An acceptor in a cubic valence band without spin–orbit coupling under uniaxial strain

The Luttinger parameters are γ₁ = 1, γ₂ = 0.3 and γ₃ = 0.1. With spin-1 matrices J, in effective atomic units, H = 1.1p² − 0.9Σ_a p_a²J_a² − 0.3Σ_(a<b) p_ap_b(J_aJ_b + J_bJ_a) − 0.25J_z² − 1/r. Enclose E, the lowest level with F_z = L_z + J_z ≡ 1 mod 4 and odd parity, in the 3D continuum.

Bounds, including intermediate ones, are rounded outwards (lower ones down, upper ones up); even an exact value may get a small safety margin. Gaps and percentages come from the printed numbers.

The bands' inverse masses are 0.4 and 2.2 along [001], and 0.8 and 1.4 along [111]. At p = 0 the states J_z = 1, 0, −1 have energies −0.25, 0 and −0.25, so the lowest edge is E₀ = −0.25. The kinetic energy is ½p·Gp for a 9×9 matrix G, whose symmetric choice has eigenvalues 0.1 (×3), 0.7 (×3), 1.9 (×2) and 2.8. The momenta commute, so 0.3iε_abc J_c can be added to G_ab for free, which makes them 0.4 (×6), 1.6 (×2) and 3.4.

The kinetic energy is at least 0.1995p², and the sector's lowest Coulomb level has n = 2, so E ≥ −1/(2·0.399·2²) − 0.25 ≥ −0.5633. From above, the trial function r e^(−λr) with nℓ, m, spin = 2p, 0, 1 has ⟨H⟩ = 0.38λ² − 0.5λ − 0.25, and λ = 0.66 gives E ≤ −0.4144.

To prove E ≥ ε, show that H − ε has no negative eigenvalue. For a share t of the kinetic energy, write H − ε = [t(p² + λ²)/2 − 1/r] + W. The bracket is diagonal in the Sturmians, which are Coulomb functions with the common exponent λ and ⟨1/r⟩ = 1. Its entries are tλn − 1, with n = radial nodes + ℓ + 1, so only the first few are negative. W is a sum of squares ‖Xψ‖². Projecting each Xψ on a few Sturmians can only lower it, and leaves a finite matrix (Bazley–Fox).

Now every square is projected on n ≤ N + 1 and ℓ ≤ max ℓ + 1. The upper bound is Rayleigh–Ritz's on n ≤ N, with its own λ, and both are checked in interval arithmetic.
N | max ℓ | functions | λ | t | lower | upper | gap/binding | seconds, given λ
2 | 1 | 2 | 1.1 | 0.38 | −0.482 | −0.417 | 0.31 | 0.1
3 | 2 | 4 | 1 | 0.39 | −0.480 | −0.418 | 0.30 | 0.1
4 | 3 | 11 | 1.2 | 0.29 | −0.4632 | −0.4515 | 0.056 | 0.2
6 | 5 | 33 | 1.2 | 0.29 | −0.45918 | −0.4570 | 0.010 | 0.2
8 | 6 | 63 | 1.2 | 0.28 | −0.45875 | −0.45738 | 0.0066 | 0.2
11 | 7 | 152 | 1.5 | 0.18 | −0.45829 | −0.45807 | 0.0011 | 0.2
15 | 8 | 256 | 1 | 0.39 | −0.458246 | −0.45809 | 7.5e-4 | 0.4
21 | 9 | 580 | 1.2 | 0.28 | −0.458201 | −0.458180 | 1.0e-4 | 2
24 | 10 | 700 | 1 | 0.39 | −0.458199 | −0.458180 | 9.1e-5 | 3
The binding energy obeys 0.208180 ≤ E₀ − E ≤ 0.208199, and relative gaps use its lower end. The earlier lower bound falls short of the best upper one by 50% (G's least eigenvalue).

At N = 15 and ε = −0.458246, W = ½p·(G − 0.39)p + diag(0.013246, 0.263246, 0.013246).

Keeping only the lowest angular momenta, at N = 15 and the same λ, with t searched afresh:
max ℓ | its weight in ψ at N = 24 (uncertified) | lower | upper
1 | 0.8977 | −0.483 | −0.418
3 | 0.0921 | −0.4608 | −0.4524
5 | 0.0092 | −0.45851 | −0.45743

The best Ritz function's moments (uncertified), with the first trial's in brackets, are ⟨1/r⟩ ≈ 0.419 (0.330), ⟨r⟩ ≈ 3.06 (3.79), ⟨p²⟩ ≈ 0.801 (0.436), ⟨J_z⟩ ≈ 0.867 (1.00) and ⟨J_z²⟩ ≈ 0.995 (1.00).

Other levels, bounded the same way:
sector | level | lower | upper | level − E ≥ | ≤
F_z ≡ 1 mod 4, even | 1 | −0.91454 | −0.91427 | −0.45636 | −0.45607
F_z ≡ 0 mod 4, even | 1 | −0.66892 | −0.66847 | −0.21074 | −0.21027
F_z ≡ 0 mod 4, odd | 1 | −0.47013 | −0.46999 | −0.01195 | −0.01179

The sector's lowest level of H + gJ_z² is concave in g, and its slope is the mean ⟨J_z²⟩. So the chords between lower bounds at ±g and E ≤ −0.458180 enclose that mean.
g | lower at g | lower at −g | mean ≥ | ≤
0.07 | −0.388604 | −0.527918 | 0.9939 | 0.9963
0.007 | −0.451232 | −0.465167 | 0.9925 | 0.9982
0.0008 | −0.457403 | −0.458995 | 0.971 | 1.019